Raising a lower bound one operator at a time: 4 electrons in 4 orbitals of dihydroxycarbene

Dihydroxycarbene (CH₂O₂, SMILES O[C]O, with its heavy atoms numbered from the left). Bond lengths in Å: O3–H5 0.99. We keep 4 electrons in 4 localized RHF/6-31G* orbitals, and freeze the other 20. Filled in the mean field: 1 = σ(O3–H5), 2 = p(O3). Empty: 3 = p(C), 4 = σ*(O3–H5).

Let a_p and b_p remove an up and a down electron from orbital p, and E_pq = a_p†a_q + b_p†b_q. Then H = Σ h_pq E_pq + ½ Σ (pq|rs) (E_pq E_rs − δ_qr E_ps) is defined by these rounded integrals, with h_pq = h_qp and (pq|rs) = (qp|rs) = (rs|pq). Any others are set to zero. That can drop small repulsion integrals, apart from their mean field, which we add to h. With that and the rounding, this H is only a model of the active space. Energies are in millihartree.
h11 = −2973, h22 = −2474, h33 = −1198, h44 = −1767, h14 = −386, h23 = 319
(11|11) = 825, (11|22) = 610, (11|33) = 343, (11|44) = 700, (22|22) = 706, (22|33) = 414, (22|44) = 530, (33|33) = 566, (33|44) = 314, (44|44) = 670
(12|12) = 47, (13|13) = 8, (14|14) = 182, (23|23) = 70, (24|24) = 21, (34|34) = 5
(11|14) = 93, (11|23) = −111, (22|14) = 159, (22|23) = −115, (33|14) = 58, (33|23) = 50, (44|14) = 25, (44|23) = −90
(12|13) = −18, (12|24) = 25, (12|34) = −11, (13|24) = −10, (13|34) = 5, (14|23) = −47, (24|34) = −9

E₀ is the lowest energy of this finite-basis H for N↑ = 2 up and N↓ = 2 down electrons. Write u_p = a_p†a_p and d_p = b_p†b_p for the occupations. ⟨H⟩ is linear in the moments, the expectation values of normal-ordered products, which make up the reduced density matrices (RDMs). As H is real, we can take the state to be real, so that a product and its adjoint have the same moment. We also average every state over exchanging up and down, so that ⟨d1⟩ = ⟨u1⟩ and so on. Minimizing ⟨H⟩ over all values of the moments that meet a chosen set of necessary conditions is a semidefinite program, and gives a lower bound (the variational 2-RDM method, or bootstrap).

The N-representability conditions that we impose are:
- Sum rules: ⟨(N↑ − 2)X⟩ = ⟨(N↓ − 2)X⟩ = 0, where X is 1, a_p†a_q or b_p†b_q.
- Products of occupations have the moments of some probability distribution over determinants. Any other moment has the box bounds ±0.5.
- The square O†O has ⟨O†O⟩ ≥ 0 for every real combination O of the operators in a chosen basis, so that their moment matrix ⟨A†B⟩ is positive semidefinite. It has a block for each way of changing N↑ and N↓, up to exchanging them: a†a (with b†b and 1), a†b, aa, ba, a†a†, a†b†, a and a†. Complete blocks give the P (pair), Q (hole pair) and G (particle–hole) conditions.

This H is small enough to diagonalize, so we do that first. To make a trial state, we take the main kets of the exact lowest state, and optimize and round their amplitudes. This trial state, which we don't normalize, gives an upper bound. In its kets, pq creates the singlet pair a_p†b_q† + a_q†b_p†, and pp creates a_p†b_p†.
ψ = 500|11 22⟩ − 44|22 44⟩ − 26|11 33⟩ + 11|11 23⟩ + 9|14 23⟩ − 6|11 44⟩ − 4|12 34⟩ − 3|14 33⟩ + 2|33 44⟩
Its energy is U ≈ −7041.084, and its correlation energy, counted from its first ket, is 24. The orbitals hold 1.98, 1.99, 0.01 and 0.02 electrons. By the gap we mean U minus the lower bound, and by a gain or loss a rise or fall of the lower bound. We also solve with complete blocks beforehand, and use that bound and E₀ to judge our progress and decide when to stop.

We start with the operators that come nearest to annihilating ψ, those whose ⟨A†A⟩ in ψ is under 0.2 times its average over all states with this number and spin:
Block a†a: all but the constant, u1, u2, a3†a1, a3†a2, a4†a1, a4†a2, d1, d2, b3†b1, b3†b2, b4†b1 and b4†b2
Block a†b: all but a3†b1, a3†b2, a4†b1 and a4†b2
Block aa: all but a2a1
Block ba: all but b1a1, b2a1, b1a2 and b2a2
Block a†a†: all but a3†a4†
Block a†b†: all but a3†b3†, a3†b4†, a4†b3† and a4†b4†
Block a: a3, a4
Block a†: a1†, a2†
The bound is then −7486.

At each step we look for single operators or small groups that would rule out the current minimizer, and shortlist them, mainly by cheap estimates that use ψ. We try each candidate by solving again, and keep the one that raises the bound most per operator. Those that we show or work through are picked afterwards: the winner, and a sample that favours large gains and violations. Choices are made before rounding, and ties or very near ties are broken arbitrarily. Gains, losses and computed bounds follow from the rounded gaps, so a very small gain or loss shows as zero. Moments, matrix entries, weights and other diagnostics are each rounded from unrounded values, so they can disagree in the last digits, or show as zero when small. Numbers are computed in floating point unless they are called proved. Proved bounds are rounded outwards, and the windows between them come from the printed numbers, as do percentages. By the minimizer we mean the optimal moments, taken near their analytic centre if they aren't unique.

The dual solution is a certificate: it writes ⟨H⟩ as the bound plus nonnegative terms, such as weighted squares. A term's slack is its value in ψ, so the slacks add up to the gap and show where the bound, or ψ, falls short. In a tight certificate, an operator's square can therefore have a large weight only if the operator nearly annihilates ψ. A certificate's split into squares isn't unique, so squares that we quote in different places can come from different splits.

Step 1. The gap is 445. We try 28 candidates, and show 13.
Slack in each block or other part of the certificate, leaving out any that rounds to zero: box bounds 422, determinants 6, a†a 6, a†b 3, aa 1, ba 3, a†a† 1, a†b† 3.
Terms with most slack, taking at most one from each block: 364(0.5 + ⟨a1†b1†b4a4⟩) has 150; 188(0.5 − ⟨a1†b2†b3a4⟩) has 89.
(a) The minimizer has ⟨a1†a2†a4a3⟩ = −0.5 (−0.02 in ψ; coefficient 148 in ⟨H⟩, counting every term with this moment), ⟨a1†b1†b4a4⟩ = −0.5 (−0.09 in ψ; coefficient 364 in ⟨H⟩), ⟨u1⟩ = 1, ⟨u3⟩ = 0, ⟨u4⟩ = 0, ⟨u1u4⟩ = 0, ⟨u2u3⟩ = 0 and ⟨a1†b3†b2a4⟩ = 0. For O = a2†a3 − b1†b4 − 0.7 a4†a1,
⟨O†O⟩ = [⟨u3⟩ − ⟨u2u3⟩] + [⟨u4⟩ − ⟨u1u4⟩] + 0.49[⟨u1⟩ − ⟨u1u4⟩] − 2⟨a1†b3†b2a4⟩ + 1.4⟨a1†a2†a4a3⟩ + 1.4⟨a1†b1†b4a4⟩ = 0.00 + 0.00 + 0.49 + 0.00 − 0.70 − 0.70 = −0.91, against 0.36 in ψ.
Adding a4†a1 would constrain ⟨a1†b1†b4a4⟩, ⟨a1†b2†b3a4⟩ and ⟨a1†a2†a4a3⟩, whose box-bound terms have slack 150 + 89 + 71 = 310. It gains 316.
(b) The minimizer has ⟨a1†b2†b3a4⟩ = 0.5 (0.03 in ψ; coefficient −188 in ⟨H⟩), ⟨u2⟩ = 1 and ⟨a1†b4†b1a4⟩ = 0. For O = a1†a4 + b1†b4 − 0.7 a3†a2,
⟨O†O⟩ = 2[⟨u4⟩ − ⟨u1u4⟩] + 0.49[⟨u2⟩ − ⟨u2u3⟩] + 2⟨a1†b4†b1a4⟩ + 1.4⟨a1†a2†a4a3⟩ − 1.4⟨a1†b2†b3a4⟩ = 0.00 + 0.49 + 0.00 − 0.70 − 0.70 = −0.91, against 0.45 in ψ.
Adding a3†a2 would constrain ⟨a1†b2†b3a4⟩, ⟨a1†a2†a4a3⟩ and ⟨a2†b2†b3a3⟩, whose box-bound terms have slack 89 + 71 + 63 = 223. It gains 225.
(c) The minimizer has ⟨u1d1⟩ = 1 and ⟨u4d4⟩ = 0. For O = a1†b1† + 0.4 a4†b4†,
⟨O†O⟩ = [1 − 2⟨u1⟩ + ⟨u1d1⟩] + 0.16[1 − 2⟨u4⟩ + ⟨u4d4⟩] + 0.8⟨a1†b1†b4a4⟩ = 0.00 + 0.16 − 0.40 = −0.24, against 0.10 in ψ.
Adding a4†b4† would constrain ⟨a1†b1†b4a4⟩ and ⟨a2†b2†b4a4⟩, whose box-bound terms have slack 150 + 21 = 171. It gains 185.
Gains from other candidates: a3†a1 → 94; b3†b1 → 94; b3†b2 → 225; b4†b1 → 316; a3†b2 and a4†b1 → 246; a4†b1 → 184; a2a1 → 72; b1a2 → 108; a3†b3† → 74; a3†b3† and a4†b4† → 257.
We keep a4†a1, which moves an electron from σ(O3–H5) to σ*(O3–H5). To see why b1†b4 and a4†a1 go together, note that b1†b4|22 44⟩ = a4†a1|11 22⟩. These kets have amplitudes −44 and 500 in ψ, so they cancel in b1†b4 + 0.088 a4†a1. Its square averages to 0.0010 in ψ, against 0.0087 for b1†b4 alone. The new certificate has a4†a1 in the square of b1†b4 − 0.52 b2†b3 − 0.41 a2†a3 + 0.19 a4†a1 + …, with weight 960, and its cross terms with a4†a1 supply all of the coefficient 364 of ⟨a1†b1†b4a4⟩ in ⟨H⟩.

Step 2. The gap is 129.4. We try 29 candidates, and show 10.
Slack by part: box bounds 111, a†a 14, ba 2, a†b† 2.
Terms with most slack: 140(0.5 + ⟨a2†b2†b3a3⟩) has 63; 42(0.5 + ⟨a2†b2†b4a4⟩) has 21.
(a) The minimizer has ⟨a2†b2†b3a3⟩ = −0.5 (−0.05 in ψ; coefficient 140 in ⟨H⟩), ⟨u2d2⟩ = 0.96 and ⟨u3d3⟩ = 0.00. For O = b3a3 + 0.4 b2a2,
⟨O†O⟩ = ⟨u3d3⟩ + 0.16⟨u2d2⟩ + 0.8⟨a2†b2†b3a3⟩ = 0.00 + 0.15 − 0.40 = −0.25, against 0.12 in ψ.
Adding b2a2 would constrain ⟨a2†b2†b3a3⟩ and ⟨a2†b2†b4a4⟩, whose box-bound terms have slack 63 + 21 = 84. It gains 79.5.
(b) The minimizer has ⟨a1†b2†b4a3⟩ = 0.5 (0.01 in ψ; coefficient −40 in ⟨H⟩), ⟨u1⟩ = 0.99, ⟨u2⟩ = 0.98, ⟨u3⟩ = 0.02, ⟨u4⟩ = 0.01, ⟨u1d2⟩ = 0.97 and ⟨u3d4⟩ = 0.00. For O = a2†b1† − 0.4 a4†b3†,
⟨O†O⟩ = [1 − ⟨u1⟩ − ⟨u2⟩ + ⟨u1d2⟩] + 0.16[1 − ⟨u3⟩ − ⟨u4⟩ + ⟨u3d4⟩] − 0.8⟨a1†b2†b4a3⟩ = 0.00 + 0.16 − 0.40 = −0.24, against 0.15 in ψ.
Adding a4†b3† would constrain ⟨a1†b2†b4a3⟩, whose box-bound term has slack 20. It gains 22.1.
Gains from other candidates: a3†a1 → 27.9; a3†a2 → 67.9; b3†b1 → 27.9; a3†b1 → 11.1; a3†b2 → 78.5; a4†b2 → 22.7; b2a1 → 21.1; a3†b3† → 67.7.
We keep b2a2, which takes a pair from p(O3).

Step 3. The gap is 49.9. We try 25 candidates, and show 12.
Slack by part: box bounds 28, a†a 15, ba 6, a†b† 1.
(a) The minimizer has ⟨a1†b1†b3a3⟩ = −0.5 (0.00 in ψ; coefficient 16 in ⟨H⟩), ⟨u1⟩ = 0.99, ⟨u3⟩ = 0.03 and ⟨u1u3⟩ = 0.03. For O = b1†b3 + 0.4 a3†a1,
⟨O†O⟩ = [⟨u3⟩ − ⟨u1u3⟩] + 0.16[⟨u1⟩ − ⟨u1u3⟩] + 0.8⟨a1†b1†b3a3⟩ = 0.00 + 0.15 − 0.40 = −0.25, against 0.16 in ψ.
Adding a3†a1 would constrain ⟨a1†b2†b4a3⟩ and ⟨a1†b1†b3a3⟩, whose box-bound terms have slack 20 + 8 = 28. It gains 27.9.
(b) The minimizer has ⟨a1†b2†b4a3⟩ = 0.5 (0.01 in ψ; coefficient −40 in ⟨H⟩), ⟨u1d2⟩ = 0.96 and ⟨u3d4⟩ = 0.00. For O = b3a4 − 0.4 b1a2,
⟨O†O⟩ = ⟨u3d4⟩ + 0.16⟨u1d2⟩ − 0.8⟨a1†b2†b4a3⟩ = 0.00 + 0.15 − 0.40 = −0.25, against 0.15 in ψ.
Adding b1a2 would constrain ⟨a1†b2†b4a3⟩, whose box-bound term has slack 20. It gains 22.6.
Gains from other candidates: the constant → 2.2; u1 → 2.1; b3†b1 → 27.9; b3†b2 → 7.7; a3†b2 → 18.4; a4†b1 → 18.9; b1a1 → 10.4; a3†a4† → 2.1; a3†b3† → 8.1; a3†b4† → 22.4.
We keep a3†a1, which moves an electron from σ(O3–H5) to p(C).

If a square averages to −v at the minimizer, forcing it up to zero should raise the bound by about kv²/2, where k is its stiffness. A new operator often gains more than that, since it allows other squares too. One extra solve gives the stiffness of every square: 1/k = gᵀ(∇²Φ)⁻¹g, where g is the gradient of that average with respect to the independent moments, and Φ = −μ Σ log det is the interior-point solver's barrier, summed over the blocks and scalar inequalities, at the central path's point with μ = gap/200. These estimates can be a poor guide, so we leave them out at steps where box bounds account for much of the gap, and out of a step's table, or its set of worked examples, if that has an estimate far above the gap.

Step 4. The gap is 21.98. We try 30 candidates, and show 11.
Slack by part: determinants 0.1, a†a 15.1, a†b 0.3, ba 5.4, a†b† 1.1.
Terms with most slack: the square of b1†b4 − 0.59 b2†b3 − 0.3 a2†a3 − 0.25 u3 + … with weight 840 has 10; the square of b3a3 + 0.93 b4a4 − 0.49 b4a1 − 0.49 b1a4 + … with weight 234 has 4.1.
(a) The minimizer has ⟨a1†b2†b3a4⟩ = 0.12 (0.03 in ψ; coefficient −188 in ⟨H⟩). For A = b1†b4, B = b2†b3, C = a3†a2 and D = a4†a1,
⟨A†A⟩ = ⟨u4⟩ − ⟨u1u4⟩ = 0.012
⟨A†B⟩ = −⟨a1†a3†a4a2⟩ = −0.011, ⟨B†B⟩ = ⟨u3⟩ − ⟨u2u3⟩ = 0.022
⟨A†C⟩ = ⟨a1†b2†b3a4⟩ = 0.121, ⟨B†C⟩ = ⟨a2†b2†b3a3⟩ = −0.114, ⟨C†C⟩ = ⟨u2⟩ − ⟨u2u3⟩ = 0.98
⟨A†D⟩ = ⟨a1†b1†b4a4⟩ = −0.101, ⟨B†D⟩ = ⟨a1†b2†b3a4⟩ = 0.121, ⟨C†D⟩ = −⟨a1†a3†a4a2⟩ = −0.01, ⟨D†D⟩ = ⟨u1⟩ − ⟨u1u4⟩ = 0.99
So O = A − 0.8B − 0.2C + 0.2D has ⟨O†O⟩ = −0.041, against 0.027 in ψ.
Adding a3†a2 would give the enlarged matrix the lowest eigenvalue −0.028, whose eigenvector's square has stiffness 16000, which suggests a gain of 6.3. It gains 10.75.
(b) The minimizer has ⟨a1†b2†b3a4⟩ = 0.121 (0.03 in ψ; coefficient −188 in ⟨H⟩), ⟨a1†a2†a4a3⟩ = −0.068 (−0.02 in ψ; coefficient 148 in ⟨H⟩), ⟨u2⟩ = 0.98, ⟨u4⟩ = 0.013, ⟨u1u4⟩ = 0.001, ⟨u2u3⟩ = 0 and ⟨a1†b4†b1a4⟩ = −0.003. For O = a1†a4 + 0.7 b1†b4 − 0.2 b3†b2,
⟨O†O⟩ = 1.49[⟨u4⟩ − ⟨u1u4⟩] + 0.04[⟨u2⟩ − ⟨u2u3⟩] + 1.4⟨a1†b4†b1a4⟩ − 0.4⟨a1†b2†b3a4⟩ + 0.28⟨a1†a2†a4a3⟩ = 0.0179 + 0.0392 − 0.0042 − 0.0484 − 0.0190 = −0.0145, against 0.039 in ψ.
Adding b3†b2 would give eigenvalue −0.020 and stiffness 22000, so we expect 4.4. It gains 6.77.
Gains from other candidates: a3†a2, d2 and b3†b2 → 16.18; b3†b2 and b4†b1 → 14.96; b4†b1 → 2.69; a4†b1 → 3.21; a4†b2 → 3.66; b1a1 → 2.73; b1a2 → 3.19; a3†b3† → 0.32; a4†b4† → 3.89.
We keep a3†a2, which moves an electron from p(O3) to p(C).

Step 5. The gap is 11.23. We try 27 candidates, and show 7.
Terms with most slack: the square of a2†a4 − 0.44 b2†b4 + 0.3 a2†a1 − 0.25 b4†b3 + … with weight 414 has 4.0; the square of b3a3 + 0.57 b4a4 + 0.11 b2a2 − 0.08 b4a1 + … with weight 373 has 2.1.
(a) The minimizer has ⟨a1†a2†a4a3⟩ = −0.07 (−0.02 in ψ; coefficient 148 in ⟨H⟩). For A = b1†b4, B = a2†a3, C = a4†a1 and D = b3†b2,
⟨A†A⟩ = ⟨u4⟩ − ⟨u1u4⟩ = 0.0122
⟨A†B⟩ = ⟨a1†b3†b2a4⟩ = −0.0072, ⟨B†B⟩ = ⟨u3⟩ − ⟨u2u3⟩ = 0.009
⟨A†C⟩ = ⟨a1†b1†b4a4⟩ = −0.104, ⟨B†C⟩ = −⟨a1†a2†a4a3⟩ = 0.070, ⟨C†C⟩ = ⟨u1⟩ − ⟨u1u4⟩ = 0.99
⟨A†D⟩ = −⟨a1†a2†a4a3⟩ = 0.070, ⟨B†D⟩ = ⟨a2†b2†b3a3⟩ = −0.078, ⟨C†D⟩ = ⟨a1†b3†b2a4⟩ = −0.01, ⟨D†D⟩ = ⟨u2⟩ − ⟨u2u3⟩ = 0.99
So O = A − 0.8B + 0.2C − 0.13D has ⟨O†O⟩ = −0.012, against 0.016 in ψ.
Adding b3†b2 would give eigenvalue −0.0089 and stiffness 81000, so we expect 3.2. It gains 4.90.
(b) The minimizer has ⟨a2†b2†b4a4⟩ = −0.063 (−0.01 in ψ; coefficient 42 in ⟨H⟩), ⟨a1†b1†b4a4⟩ = −0.104 (−0.087 in ψ; coefficient 364 in ⟨H⟩), ⟨u1d1⟩ = 0.98, ⟨u2d2⟩ = 0.99, ⟨u4d4⟩ = 0.006 and ⟨a1†b1†b2a2⟩ = 0.00. For O = b4a4 + 0.1 b1a1 + 0.1 b2a2,
⟨O†O⟩ = ⟨u4d4⟩ + 0.01⟨u1d1⟩ + 0.01⟨u2d2⟩ + 0.2⟨a1†b1†b4a4⟩ + 0.2⟨a2†b2†b4a4⟩ + 0.02⟨a1†b1†b2a2⟩ = 0.0060 + 0.0098 + 0.0099 − 0.0208 − 0.0126 + 0.0000 = −0.0077, against 0.0079 in ψ.
Adding b1a1 would give eigenvalue −0.011 and stiffness 60000, so we expect 3.6. It gains 2.82.
Gains from other candidates: b4†b1 → 4.21; b4†b2 → 1.91; a2a1 → 0.03; a3†b4† → 0.57; a4†b4† → 2.77.
We keep b3†b2, which moves an electron from p(O3) to p(C).

Step 6. The gap is 6.33. We try 22 candidates, and show 9.
Slack by part: determinants 0.1, a†a 3.1, a†b 0.3, ba 2.4, a†b† 0.4.
Terms with most slack: the square of b4a4 + 0.88 b3a3 − 0.44 b3a2 − 0.44 b2a3 + … with weight 147 has 2.3; the square of b2†b4 − 0.38 b1†b3 + 0.24 a4†a3 − 0.13 b3†b4 + … with weight 367 has 1.1.
(a) The minimizer has ⟨d2a1†a4⟩ = −0.023 (0.000 in ψ; coefficient 636 in ⟨H⟩). For A = a1†b2†, B = a4†b2† and C = a3†b4†,
⟨A†A⟩ = 1 − ⟨u1⟩ − ⟨u2⟩ + ⟨u1d2⟩ = 0.0019
⟨A†B⟩ = −⟨a1†a4⟩ + ⟨d2a1†a4⟩ = −0.0027, ⟨B†B⟩ = 1 − ⟨u2⟩ − ⟨u4⟩ + ⟨u2d4⟩ = 0.0043
⟨A†C⟩ = ⟨a1†b2†b4a3⟩ = 0.040, ⟨B†C⟩ = ⟨a2†b4†b3a4⟩ = 0.000, ⟨C†C⟩ = 1 − ⟨u3⟩ − ⟨u4⟩ + ⟨u3d4⟩ = 0.98
So O = A + 0.5B − 0.04C has ⟨O†O⟩ = −0.0014, against 0.0018 in ψ.
Adding a3†b4† would give eigenvalue −0.0014 and stiffness 230000, so we expect 0.23. It gains 0.29.
(b) The minimizer has ⟨a1†b1†b4a4⟩ = −0.100 (−0.087 in ψ; coefficient 364 in ⟨H⟩), ⟨u1d1⟩ = 0.98 and ⟨u4d4⟩ = 0.0082. For O = b4a4 + 0.1 b1a1,
⟨O†O⟩ = ⟨u4d4⟩ + 0.01⟨u1d1⟩ + 0.2⟨a1†b1†b4a4⟩ = 0.0082 + 0.0098 − 0.0200 = −0.0020, against 0.00030 in ψ.
Adding b1a1 would give eigenvalue −0.0082 and stiffness 56000, so we expect 1.9. It gains 1.91.
(c) The minimizer has ⟨a2†b2†b4a4⟩ = −0.07 (−0.01 in ψ; coefficient 42 in ⟨H⟩). For A = a1†b1†, B = a2†b2† and C = a4†b4†,
⟨A†A⟩ = 1 − 2⟨u1⟩ + ⟨u1d1⟩ = 0.008
⟨A†B⟩ = ⟨a1†b1†b2a2⟩ = −0.001, ⟨B†B⟩ = 1 − 2⟨u2⟩ + ⟨u2d2⟩ = 0.005
⟨A†C⟩ = ⟨a1†b1†b4a4⟩ = −0.100, ⟨B†C⟩ = ⟨a2†b2†b4a4⟩ = −0.070, ⟨C†C⟩ = 1 − 2⟨u4⟩ + ⟨u4d4⟩ = 0.98
So O = A + 0.9B + 0.2C has ⟨O†O⟩ = −0.016, against 0.012 in ψ.
Adding a4†b4† would give eigenvalue −0.010 and stiffness 22000, so we expect 1.1. It gains 2.03.
Gains from other candidates: the constant → 0.53; a4†a2 → 1.33; d2 → 0.53; a3†b2 and a4†b1 → 1.12; a4†b2 → 0.50; b1a2 → 0.03.
We keep a4†b4†, which puts a pair into σ*(O3–H5). Note that a1†b1†|22 44⟩ = a4†b4†|11 22⟩. These kets have amplitudes −44 and 500 in ψ, so they cancel in a1†b1† + 0.088 a4†b4†. Its square averages to 0.000008 in ψ, against 0.0077 for a1†b1† alone. The new certificate has a4†b4† in the square of a1†b1† + 0.47 a2†b2† − 0.16 a1†b4† + 0.12 a4†b4† + …, with weight 346, and its cross terms with a4†b4† supply 80 of the coefficient 364 of ⟨a1†b1†b4a4⟩ in ⟨H⟩.

Step 7. The gap is 4.30. We try 25 candidates, and show 13.
Slack by part: determinants 0.10, a†a 2.43, a†b 0.65, aa 0.01, ba 0.67, a†a† 0.01, a†b† 0.43.
(a) The minimizer has ⟨a2†a3⟩ = 0.038 (0.020 in ψ; coefficient 1276 in ⟨H⟩). For A = a2†b2†, B = a2†b3† and C = a3†b3†,
⟨A†A⟩ = 1 − 2⟨u2⟩ + ⟨u2d2⟩ = 0.0047
⟨A†B⟩ = −⟨a2†a3⟩ + ⟨d2a2†a3⟩ = 0.0014, ⟨B†B⟩ = 1 − ⟨u2⟩ − ⟨u3⟩ + ⟨u2d3⟩ = 0.0022
⟨A†C⟩ = ⟨a2†b2†b3a3⟩ = −0.068, ⟨B†C⟩ = −⟨a2†a3⟩ + ⟨d3a2†a3⟩ = −0.041, ⟨C†C⟩ = 1 − 2⟨u3⟩ + ⟨u3d3⟩ = 0.99
So O = A + 0.9B + 0.1C has ⟨O†O⟩ = −0.0021, against 0.0024 in ψ.
Adding a3†b3† would give eigenvalue −0.0039 and stiffness 53000, so we expect 0.40. It gains 0.55.
(b) The minimizer has ⟨a2†b2†b3a3⟩ = −0.068 (−0.052 in ψ; coefficient 140 in ⟨H⟩) and ⟨u1a2†a3⟩ = 0.040 (0.020 in ψ; coefficient −372 in ⟨H⟩). For A = b2†b3, B = a3†a2, C = a4†a1 and D = d1,
⟨A†A⟩ = ⟨u3⟩ − ⟨u2u3⟩ = 0.00684
⟨A†B⟩ = ⟨a2†b2†b3a3⟩ = −0.0676, ⟨B†B⟩ = ⟨u2⟩ − ⟨u2u3⟩ = 0.99
⟨A†C⟩ = ⟨a1†b2†b3a4⟩ = 0.0349, ⟨B†C⟩ = −⟨a1†a3†a4a2⟩ = −0.01, ⟨C†C⟩ = ⟨u1⟩ − ⟨u1u4⟩ = 0.99
⟨A†D⟩ = ⟨u1a2†a3⟩ = 0.0403, ⟨B†D⟩ = ⟨d1a2†a3⟩ = 0.04, ⟨C†D⟩ = ⟨d1a1†a4⟩ = −0.03, ⟨D†D⟩ = ⟨u1⟩ = 0.99
So O = A + 0.07B − 0.04C − 0.04D has ⟨O†O⟩ = −0.00089, against 0.0013 in ψ.
Adding d1 would give eigenvalue −0.0042 and stiffness 73000, so we expect 0.64. It gains 1.07.
Gains from other candidates: the constant → 1.05; the constant and b4†b1 → 1.61; u1 → 1.05; u2 → 1.06; a4†a2 → 0.70; d2 → 1.04; b4†b2 → 0.46; a3†b2 and a4†b1 → 0.83; b1a1 → 0.23; b1a2 → 0.03; a4†b3† → 0.13.
We keep d1, which counts the down electrons in σ(O3–H5).

Step 8. The gap is 3.23. We try 23 candidates.
The off-diagonal moments that lower the minimizer's energy most, relative to ψ, are ⟨d2a1†a4⟩ = −0.004 (0.000 in ψ; coefficient 636 in ⟨H⟩), ⟨u2a1†a4⟩ = −0.003 (0.001 in ψ; coefficient 536 in ⟨H⟩) and ⟨a2†a3⟩ = 0.0190 (0.0203 in ψ; coefficient 1276 in ⟨H⟩).
As a check, we then solve for each operator not yet in block a†a, with these gains: the constant → 0.19; u1 → 0.18; u2 → 0.20; a4†a2 → 0.87; d2 → 0.19; b3†b1 → 0.19; b4†b1 → 0.55; b4†b2 → 0.51.
And for each not yet in block a†b: a3†b1 → 0.00; a3†b2 → 0.21; a4†b1 → 0.42; a4†b2 → 0.06.
And for each not yet in block ba: b1a1 → 0.29; b2a1 → 0.06; b1a2 → 0.06.
And for each not yet in block a†b†: a3†b3† → 0.56; a3†b4† → 0.27; a4†b3† → 0.27.
The best of these is also the best of our candidates. We keep a4†a2, which moves an electron from p(O3) to σ*(O3–H5).

Step 9. The gap is 2.363. We try 20 candidates, and show 6.
Terms with most slack: the square of b1†b4 − 0.21 b2†b3 − 0.17 u4 − 0.14 a2†a3 + … with weight 1556 has 0.6; the square of a1†b1† − 0.5 a1†b4† − 0.5 a4†b1† + 0.24 a2†b3† + … with weight 133 has 0.18.
add | lowest eigenvector of the enlarged matrix | eigenvalue −v | eigenvector's square in ψ | k | kv²/2 | gain
u1 | 0.6 b1†b4 + 0.4 d1 − 0.4 u1 − 0.3 a2†a3 + … | −0.00036 | 0.00042 | 1000000 | 0.065 | 0.180
b4†b1 | 0.6 b1†b4 + 0.6 a1†a4 − 0.3 a2†a3 + 0.07 b4†b1 + … | −0.0014 | 0.00036 | 490000 | 0.48 | 0.376
a3†b2, a4†b1 | 0.7 a2†b3 − 0.7 a1†b4 + 0.09 a4†b1 − 0.07 a3†b2 + … | −0.0057 | 0.0011 | 9300 | 0.15 | 0.339
a4†b1 | 0.7 a1†b4 − 0.6 a2†b3 + 0.3 a3†b3 − 0.08 a4†b1 + … | −0.0023 | 0.00086 | 34000 | 0.090 | 0.146
b2a1, b1a2 | 0.7 b4a3 + 0.7 b3a4 − 0.07 b3a1 − 0.07 b1a3 + … | −0.0023 | 0.00091 | 23000 | 0.061 | 0.086
a4†b3† | 0.8 a2†b1† + 0.5 a1†b2† + 0.4 a2†b4† − 0.04 a4†b3† + … | −0.0011 | 0.0010 | 100000 | 0.061 | 0.080
We keep b4†b1, which moves an electron from σ(O3–H5) to σ*(O3–H5). Note that a1†a4|22 44⟩ = b4†b1|11 22⟩. These kets have amplitudes −44 and 500 in ψ, so they cancel in a1†a4 + 0.088 b4†b1. Its square averages to 0.0010 in ψ, against 0.0087 for a1†a4 alone. The new certificate has b4†b1 in the square of b1†b4 + 0.78 a1†a4 + 0.12 b2†b3 + 0.07 b4†b1 + …, with weight 510.

Step 10. The gap is 1.987. We try 20 candidates, and show 10.
add | eigenvector | −v | in ψ | k | kv²/2 | gain
1 | 0.7 a1†a4 − 0.4 d1 − 0.4 d4 + 0.4 + … | −0.00041 | 0.00015 | 1600000 | 0.13 | 0.157
u2 | 0.6 b1†b4 + 0.5 a1†a4 + 0.4 u2 − 0.4 d1 + … | −0.00059 | 0.00016 | 750000 | 0.13 | 0.157
d2 | 0.7 a1†a4 + 0.4 d2 − 0.4 d1 − 0.3 d4 + … | −0.00084 | 0.00042 | 400000 | 0.14 | 0.157
b4†b2 | 0.6 b1†b3 − 0.5 a1†a3 − 0.4 b2†b4 + 0.04 b4†b2 + … | −0.00055 | 0.0014 | 270000 | 0.041 | 0.093
a3†b2 | 0.9 a2†b3 − 0.3 a3†b3 + 0.2 a1†b1 − 0.05 a3†b2 + … | −0.00068 | 0.0010 | 120000 | 0.028 | 0.108
a3†b2, a4†b1 | 0.7 a2†b3 − 0.7 a1†b4 + 0.09 a4†b1 − 0.07 a4†b4 + … | −0.0056 | 0.0010 | 13000 | 0.20 | 0.643
a4†b1 | 0.7 a1†b4 − 0.5 a2†b3 + 0.3 a3†b3 − 0.08 a4†b1 + … | −0.0024 | 0.00078 | 49000 | 0.14 | 0.499
b2a1, b1a2 | 0.7 b4a3 + 0.7 b3a4 − 0.09 b3a1 − 0.09 b1a3 + … | −0.0018 | 0.00071 | 35000 | 0.057 | 0.097
a3†b4† | 0.7 a1†b2† + 0.5 a2†b1† + 0.4 a4†b2† − 0.04 a3†b4† + … | −0.00094 | 0.00091 | 160000 | 0.071 | 0.103
a3†b4†, a4†b3† | 0.7 a1†b2† + 0.7 a2†b1† + 0.1 a2†b4† + 0.1 a4†b2† + … | −0.0021 | 0.00074 | 49000 | 0.11 | 0.190
We keep a4†b1, which moves an electron from σ(O3–H5) to σ*(O3–H5) and flips its spin. Note that a1†b4|22 44⟩ = −a4†b1|11 22⟩. These kets have amplitudes −44 and 500 in ψ, so they cancel in a1†b4 − 0.088 a4†b1. Its square averages to 0.000071 in ψ, against 0.0077 for a1†b4 alone. The new certificate has a4†b1 in the square of a1†b4 + 0.58 a4†b4 + 0.5 a1†b1 − 0.09 a4†b1 + …, with weight 470, and its cross terms with a4†b1 supply 86 of the coefficient 364 of ⟨a1†b1†b4a4⟩ in ⟨H⟩.

Step 11. The gap is 1.488. We try 13 candidates.
Slack by part: determinants 0.09, a†a 0.89, a†b 0.23, aa 0.01, ba 0.17, a†a† 0.01, a†b† 0.09.
As a check, we then solve for each operator not yet in block a†a, with these gains: the constant → 0.093; u1 → 0.047; u2 → 0.093; d2 → 0.093; b3†b1 → 0.009; b4†b2 → 0.025.
And for each not yet in block a†b: a3†b1 → 0.007; a3†b2 → 0.144; a4†b2 → 0.005.
And for each not yet in block ba: b1a1 → 0.321; b2a1 → 0.000; b1a2 → 0.000.
And for each not yet in block a†b†: a3†b3† → 0.419; a3†b4† → 0.000; a4†b3† → 0.000.
The best of these is also the best of our candidates. We keep a3†b3†, which puts a pair into p(C). Note that a2†b2†|11 33⟩ = a3†b3†|11 22⟩. These kets have amplitudes −26 and 500 in ψ, so they cancel in a2†b2† + 0.052 a3†b3†. Its square averages to 0.00021 in ψ, against 0.0029 for a2†b2† alone. The new certificate has a3†b3† in the square of a2†b2† + 0.34 a1†b1† + 0.06 a1†b4† + 0.06 a3†b3† + …, with weight 319, and its cross terms with a3†b3† supply 37 of the coefficient 140 of ⟨a2†b2†b3a3⟩ in ⟨H⟩.

Step 12. The gap is 1.069. We try 16 candidates, and show 7.
Terms with most slack: the square of a2†a1 + 0.99 b2†b1 + 0.97 b4†b3 + 0.94 a2†a4 + … with weight 42 has 0.22; the square of a1†b4 + 0.35 a4†b4 + 0.21 a1†b1 − 0.19 a2†b3 + … with weight 668 has 0.16; the square of b3a3 + 0.25 b3a2 + 0.25 b2a3 + 0.11 b4a4 + … with weight 416 has 0.09.
(a) The minimizer has ⟨a2†b3†b4a4⟩ = −0.00071 (−0.0003 in ψ; coefficient −36 in ⟨H⟩), ⟨a1†b1†b4a4⟩ = −0.0894 (−0.0870 in ψ; coefficient 364 in ⟨H⟩), ⟨u1d1⟩ = 0.990, ⟨u2d3⟩ = 0.0013, ⟨u4d4⟩ = 0.00815 and ⟨a1†b1†b3a2⟩ = 0.0002. For O = b4a4 + 0.5 b3a2 + 0.09 b1a1,
⟨O†O⟩ = ⟨u4d4⟩ + 0.25⟨u2d3⟩ + 0.0081⟨u1d1⟩ + ⟨a2†b3†b4a4⟩ + 0.18⟨a1†b1†b4a4⟩ + 0.09⟨a1†b1†b3a2⟩ = 0.00815 + 0.00033 + 0.00802 − 0.00071 − 0.01609 + 0.00002 = −0.00028, against 0.00026 in ψ.
Adding b1a1 would give eigenvalue −0.0011 and stiffness 75000, so we expect 0.045. It gains 0.072.
(b) The minimizer has ⟨a1†b2†b4a3⟩ = 0.023 (0.008 in ψ; coefficient −40 in ⟨H⟩). For A = a1†b4, B = a2†b3, C = a3†b2 and D = a4†b1,
⟨A†A⟩ = ⟨u4⟩ − ⟨u1d4⟩ = 0.0082
⟨A†B⟩ = −⟨a1†b3†b4a2⟩ = −0.0015, ⟨B†B⟩ = ⟨u3⟩ − ⟨u2d3⟩ = 0.0037
⟨A†C⟩ = −⟨a1†b2†b4a3⟩ = −0.023, ⟨B†C⟩ = −⟨a2†b2†b3a3⟩ = 0.059, ⟨C†C⟩ = ⟨u2⟩ − ⟨u2d3⟩ = 0.99
⟨A†D⟩ = −⟨a1†b1†b4a4⟩ = 0.089, ⟨B†D⟩ = −⟨a1†b2†b4a3⟩ = −0.023, ⟨C†D⟩ = −⟨a1†b3†b4a2⟩ = 0.00, ⟨D†D⟩ = ⟨u1⟩ − ⟨u1d4⟩ = 0.99
So O = A − B + 0.1C − 0.1D has ⟨O†O⟩ = −0.0041, against 0.0017 in ψ.
Adding a3†b2 would give eigenvalue −0.0022 and stiffness 89000, so we expect 0.22. It gains 0.315.
Gains from other candidates: u2 → 0.066; b4†b2 → 0.002; a3†b1 → 0.020; a4†b2 → 0.006; a4†b3† → 0.004.
We keep a3†b2, which moves an electron from p(O3) to p(C) and flips its spin.

With 12 operators added, the bound is −7041.838 and the gap is 0.754. We stop here, because little is left to gain in this way.

To judge what completing one block would gain, we can add up kv²/2 over the negative eigenvectors that it would have at the last minimizer:
block | lowest eigenvalue | Σ kv²/2 | gain
a†a | −0.00021 | 0.036 | 0.035
a†b | −0.00067 | 0.040 | 0.031
aa | 0 | 0 | 0.000
ba | −0.0021 | 0.18 | 0.150
a†a† | 0 | 0 | 0.000
a†b† | −0.00048 | 0.024 | 0.026
Completing every block, which gives all of P, Q and G, would leave a gap of 0.530. Adding the T1 and T2 conditions as well, ⟨O†O + OO†⟩ ≥ 0 for every cubic O, would leave 0.083.

The sum-of-squares certificate for the conditions that we chose, rounded to rational numbers and verified in exact arithmetic, proves E₀ ≥ −7041.839. These are some of its main squares:
weight | operator | slack
960 | b1†b4 + 0.41 a1†a4 − 0.29 b2†b3 − 0.2 a2†a3 + … | 0.14
439 | a1†b4 + 0.48 a4†b4 + 0.34 a1†b1 − 0.2 a2†b3 + … | 0.03
330 | a2†b2† + 0.35 a1†b1† − 0.12 a2†b3† − 0.12 a3†b2† + … | 0.03
314 | b3a3 + 0.23 b3a2 + 0.23 b2a3 + 0.14 b4a4 + … | 0.06
273 | a1†a4 + 0.81 b2†b3 + 0.66 a2†a3 + 0.13 u4 + … | 0.04
54 | b2†b1 + 0.88 a2†a1 + 0.76 a2†a4 − 0.64 a1†a3 + … | 0.20
Since b1†b4 puts an electron into the nearly full σ(O3–H5), it nearly annihilates ψ, and its square averages to only 0.0087 there.

With the trial state, we have proved −7041.839 ≤ E₀ ≤ −7041.084, a window of 0.755, or 3.1% of ψ's correlation energy. Our earlier diagonalization gave E₀ ≈ −7041.167, so the lower bound is off by 0.672 and the upper by 0.083.